The order of the low levels of Be₄¹⁴⁺ (line with spacings R, 3R/2 and R, R = 0.8 bohr)

Two electrons move in the continuum around fixed nuclei: Be(1), Be(2), Be(3) and Be(4) lie on a line in that order, with spacings R, 3R/2 and R, where R = 0.8. In atomic units Ĥ = h₁ + h₂ + 1/r₁₂, with h = −∇²/2 − 4/r_Be(1) − 4/r_Be(2) − 4/r_Be(3) − 4/r_Be(4). Energies omit the nuclear repulsion, 2·16/0.8 + 16/1.2 + 2·16/2 + 16/2.8 ≈ 75.048. The point group is D∞h, of whose rotations about the z axis only multiples of 45° are used to sort the states. Levels are numbered 1¹Σg⁺, 2¹Σg⁺, … in each sector. How much of their order can be proved?

Bounds are rounded outwards (lower ones down, upper ones up). Gaps come from the printed numbers.

The states of h below −6.2 are counted by the eigenvalues above 1 of its Birman–Schwinger kernel. Expanding that in 2024 Sturmians, with a bound on the rest, shows that eigenvalue number 24 is at most 0.989, so there are only 23: 5×σg + 4×σu + 3×πu + 2×πg + δg + δu. Gaussian orbitals |i⟩ approximate those, and 2×σg + πg + σu more allow for correlation. Bounds on their residuals prove h ≥ Σ eᵢ|i⟩⟨i| − 6.2(1 − P), where P projects on all 28. These are the main ones used below, with their radius about the centre of charge, their mean inverse distance from each kind of centre (which shows where they sit) and their e:

orbital | √⟨r²⟩ | ⟨1/r_Be(1)⟩ | ⟨1/r_Be(2)⟩ | e
1σg | 0.868 | 1.10 | 2.17 | −18.915
1σu | 0.954 | 1.24 | 2.10 | −18.532
2σg | 1.28 | 1.97 | 1.22 | −15.707
2σu | 1.28 | 1.94 | 1.44 | −15.259

Without repulsion a configuration has its bare energy, the sum of its e. A state with an electron outside P is only known to lie above −18.915 − 6.2 = −25.115, a ceiling on every bound from these orbitals. Bazley's projection restores part of the repulsion: by Cauchy–Schwarz, 1/r₁₂ is at least the operator that is (Q r₁₂ Q)⁻¹ on a set Q of configurations and 0 elsewhere, so that replacement lowers every level. Here Q holds all 784 products, and the true Ĥ in the same space gives upper bounds (48 s). Each gap is relative to the level's distance below the one-electron ion at −18.911.

level | leading configuration (uncertified) | its bare energy | lower | upper | gap
1¹Σg⁺ | (1σg)² 72% | −18.915 − 18.915 = −37.830 | −36.876 | −36.848 | 0.16%
1³Σu⁺ | 1σg 1σu over 99% | −18.915 − 18.532 = −37.447 | −36.780 | −36.766 | 0.078%
1¹Σu⁺ | 1σg 1σu 96% | −18.915 − 18.532 = −37.447 | −35.620 | −35.389 | 1.4%
2¹Σg⁺ | (1σu)² 71% | −18.532 − 18.532 = −37.064 | −35.500 | −35.279 | 1.4%
1³Σg⁺ | 1σg 2σg 88% | −18.915 − 15.707 = −34.622 | −33.892 | −33.870 | 0.15%
3¹Σg⁺ | 1σg 2σg 75% | −18.915 − 15.707 = −34.622 | −33.724 | −33.685 | 0.26%
2¹Σu⁺ | 1σu 2σg 54% | −18.532 − 15.707 = −34.239 | −33.650 | −33.621 | 0.20%
2³Σu⁺ | 1σu 2σg 57% | −18.532 − 15.707 = −34.239 | −33.607 | −33.587 | 0.14%
3³Σu⁺ | 1σg 2σu 57% | −18.915 − 15.259 = −34.174 | −33.062 | −32.999 | 0.45%
2³Σg⁺ | 1σu 2σu 88% | −18.532 − 15.259 = −33.791 | −32.841 | −32.783 | 0.42%
3¹Σu⁺ | 1σg 2σu 52% | −18.915 − 15.259 = −34.174 | −32.330 | −32.005 | 2.5%
4¹Σg⁺ | 1σu 2σu 70% | −18.532 − 15.259 = −33.791 | −32.214 | −31.920 | 2.3%
5¹Σg⁺ | (2σg)² 69% | −15.707 − 15.707 = −31.414 | −30.589 | −30.525 | 0.55%
4³Σu⁺ | 2σg 2σu over 99% | −15.707 − 15.259 = −30.966 | −30.472 | −30.451 | 0.18%

The same calculation puts every other level at −29.240 or above, so exactly 8·1 + 6·3 = 26 states lie lower, counting each level's spin and spatial degeneracy. The proved order is 1¹Σg⁺ < 1³Σu⁺ < {1¹Σu⁺, 2¹Σg⁺} < 1³Σg⁺ < 3¹Σg⁺ < 2¹Σu⁺ < 2³Σu⁺ < 3³Σu⁺ < 2³Σg⁺ < {3¹Σu⁺, 4¹Σg⁺} < 5¹Σg⁺ < 4³Σu⁺, with overlapping enclosures in braces. Repulsion puts 2³Σg⁺ below 3¹Σu⁺, although 1σu 2σu starts 0.383 above 1σg 2σu.

Separate Temple–Lehmann bounds with correlated Gaussians narrow 1¹Σg⁺ to [−36.850561, −36.849824], 1³Σu⁺ to [−36.767205, −36.767056] and 1¹Σu⁺ to [−35.410207, −35.409632].

Where one configuration makes up at least half of both a triplet and a singlet of the same symmetry, the best of these enclosures test Hund's rule. The means are those of the pure configuration in each spin:

configuration | levels | ⟨r₁₂⟩ | ⟨1/r₁₂⟩ | singlet − triplet | lower level
1σg 1σu | 1³Σu⁺, 1¹Σu⁺ | 1.62, 0.620 | 0.684, 2.21 | [1.356849, 1.357573] | triplet
1σg 2σg | 1³Σg⁺, 3¹Σg⁺ | 1.43, 1.29 | 0.867, 1.37 | [0.146, 0.207] | triplet
1σu 2σg | 2³Σu⁺, 2¹Σu⁺ | 1.52, 1.26 | 0.898, 1.41 | [−0.063, −0.014] | singlet
1σg 2σu | 3³Σu⁺, 3¹Σu⁺ | 1.40, 1.30 | 0.919, 1.43 | [0.669, 1.057] | triplet
1σu 2σu | 2³Σg⁺, 4¹Σg⁺ | 1.46, 1.30 | 0.883, 1.53 | [0.569, 0.921] | triplet